Density-matrix conditions for a nine-site piece of the triangular lattice in the Hubbard model

The sites, with one orbital each, lie on a triangular grid:

   1   2   3   4
 5   6       7   8   9

The 12 nearest-neighbour bonds are 1–2–3–4, 5–6, 7–8–9, 1–5, 1–6, 2–6, 3–7, 4–7 and 4–8. The Hamiltonian is H = −t Σ hᵢⱼ + U Σ nᵢ↑nᵢ↓, where hᵢⱼ = Σσ (c†ᵢσ cⱼσ + h.c.) hops along a bond. Here t = −1 and U = 2, so energies are in units of |t|.

We bound E₀, the lowest energy of this finite lattice model with seven electrons and any spin, by minimizing ⟨H⟩ under conditions that every two-electron density matrix obeys. The dual solutions are verified in interval arithmetic.

Bounds are rounded outwards (lower ones down, upper ones up). Gaps, gains and their percentages come from the printed numbers.

The one-electron levels are −2.050, −1.523, −1 (twice), −0.744, 0.141, 0.871, 2.462 and 2.843, so seven free electrons leave an open shell, with three in the two orbitals at −1. The best determinant found gives E₀ ≤ −7.878 and a Lanczos vector of spin 3/2 over 10,584 determinants gives E₀ ≤ −8.189, a correlation energy of 0.311.

Averaged over spin rotations and the four permutations of the sites that preserve H, the one- and two-electron density matrices have 840 distinct entries, which fix ⟨H⟩ and are tied by ⟨Σnᵢ⟩ = 7 and ⟨c†c(Σnᵢ − 7)⟩ = 0. Condition D asks for ⟨A†A⟩ ≥ 0 for every combination A of products cc, which gives blocks of 45 singlet and 36 triplet pairs. Alone, it lets all 21 electron pairs take the ground state of two electrons with the one-body terms divided by 6. That energy is at least −0.6171 for a singlet and −0.5956 for a triplet, so E₀ ≥ 21×(−0.6171) = −12.9591. This puts 5.93 electrons in one orbital.

Q does the same for c†c†, and G for c†c less a constant, with 81 charge and 81 spin operators. T1 and T2 ask for ⟨A†A + AA†⟩ ≥ 0 with A made of ccc or of c†cc, in which three-electron terms cancel; T2 has 729 spin-½ and 324 spin-3/2 operators. Symmetry splits the blocks further.

conditions | largest block | seconds | E₀ ≥ | gap/correlation energy
DQ | 30 | 0.4 | −8.921 | 235%
DG | 51 | 0.9 | −8.406 | 70%
DQG | 51 | 1.0 | −8.371 | 59%
DQG + T1 | 126 | 2.9 | −8.308 | 38%
DQG + T2 terms within a bond | 51 | 1.1 | −8.371 | 59%
DQG + T2 terms on any two sites | 139 | 1.7 | −8.356 | 54%
DQG + T1 + T2 | 385 | 38 | −8.239 | 16%
DQG at Sᶻ = ½, without the spin average | 101 | 11 | −8.352 | 52%

The optima found violate the missing conditions by these lowest eigenvalues, for A with a unit vector of coefficients over distinct products of spin orbitals.

optimum | Q (singlet, triplet) | G (charge, spin) | T1 (spin ½, 3/2) | T2 (spin ½, 3/2)
D | −2.4, −2.4 | −4.9, −15 | −2.4, −2.4 | −15, −15
DQ | imposed | −0.18, −0.12 | −0.13, −0.027 | −0.24, −0.18
DG | −0.088, −0.0024 | imposed | −0.098, −0.014 | −0.13, −0.024
DQG | imposed | imposed | −0.019, −0.010 | −0.032, −0.028
DQG + T1 | imposed | imposed | imposed | −0.017, −0.016

A most violated T2 operator at the DQG optimum has 6%, 65% and 29% of its weight on one, two and three sites. Of the 0.132 that T1 and T2 gain together, T1 alone brings 48% and T2 within bonds 0%. Taking one block out of DQG lowers its unrounded bound by 0.183 for D's singlets, 0.163 for G's spin block, 0.035 for Q's singlets, 0.025 for G's charge block and 0.019 for D's triplets, and by under 0.001 for Q's triplets. Some of the uncertified optimal moments compare with the symmetry-averaged trial state's as follows.

moment | DQ | DQG | all five | trial state
⟨n₁⟩ | 0.822 | 0.823 | 0.811 | 0.807
⟨n₂⟩ | 0.754 | 0.759 | 0.769 | 0.769
⟨n₃⟩ | 0.785 | 0.779 | 0.798 | 0.793
⟨n₄⟩ | 0.788 | 0.797 | 0.782 | 0.777
⟨n₅⟩ | 0.728 | 0.709 | 0.706 | 0.688
⟨n₁↑n₁↓⟩ | 0.024 | 0.049 | 0.057 | 0.059
⟨n₂↑n₂↓⟩ | 0.036 | 0.078 | 0.093 | 0.098
⟨n₃↑n₃↓⟩ | 0.032 | 0.070 | 0.088 | 0.095
⟨n₄↑n₄↓⟩ | 0.016 | 0.042 | 0.047 | 0.050
⟨n₅↑n₅↓⟩ | 0.018 | 0.036 | 0.046 | 0.048
⟨h₁₂⟩ | −0.791 | −0.780 | −0.781 | −0.782
⟨h₁₅⟩ | −0.862 | −0.830 | −0.837 | −0.834
⟨h₁₆⟩ | −0.355 | −0.404 | −0.383 | −0.385
⟨h₂₃⟩ | −1.021 | −1.041 | −1.077 | −1.080
⟨h₃₄⟩ | −0.724 | −0.719 | −0.723 | −0.719
⟨S₁·S₂⟩ | −0.145 | −0.103 | −0.090 | −0.084
⟨S₁·S₅⟩ | −0.163 | −0.091 | −0.069 | −0.046
⟨S₁·S₆⟩ | 0.114 | 0.091 | 0.105 | 0.106
⟨S₂·S₃⟩ | −0.263 | −0.163 | −0.169 | −0.169
natural occupation 3 | 1.006 | 1.032 | 1.004 | 1.000
natural occupation 4 | 1.000 | 1.025 | 1.002 | 1.000
natural occupation 5 | 0.930 | 0.904 | 0.982 | 0.992

As U varies, the first three rungs give these lower bounds.

U | best determinant | trial spin | E₀ ≤ | DQ | DG | DQG | last gap/correlation energy
−4 | −17.291 | 1/2 | −18.222 | −85.451 | −19.461 | −19.435 | 130%
1 | −8.848 | 3/2 | −8.936 | −9.238 | −9.035 | −8.997 | 69%
2 | −7.878 | 3/2 | −8.189 | −8.921 | −8.406 | −8.371 | 59%
4 | −6.449 | 3/2 | −7.193 | −8.605 | −7.716 | −7.643 | 60%
8 | −5.621 | 3/2 | −6.271 | −8.355 | −7.204 | −7.067 | 122%
16 | −5.371 | 1/2 | −5.716 | −8.192 | −6.925 | −6.733 | 295%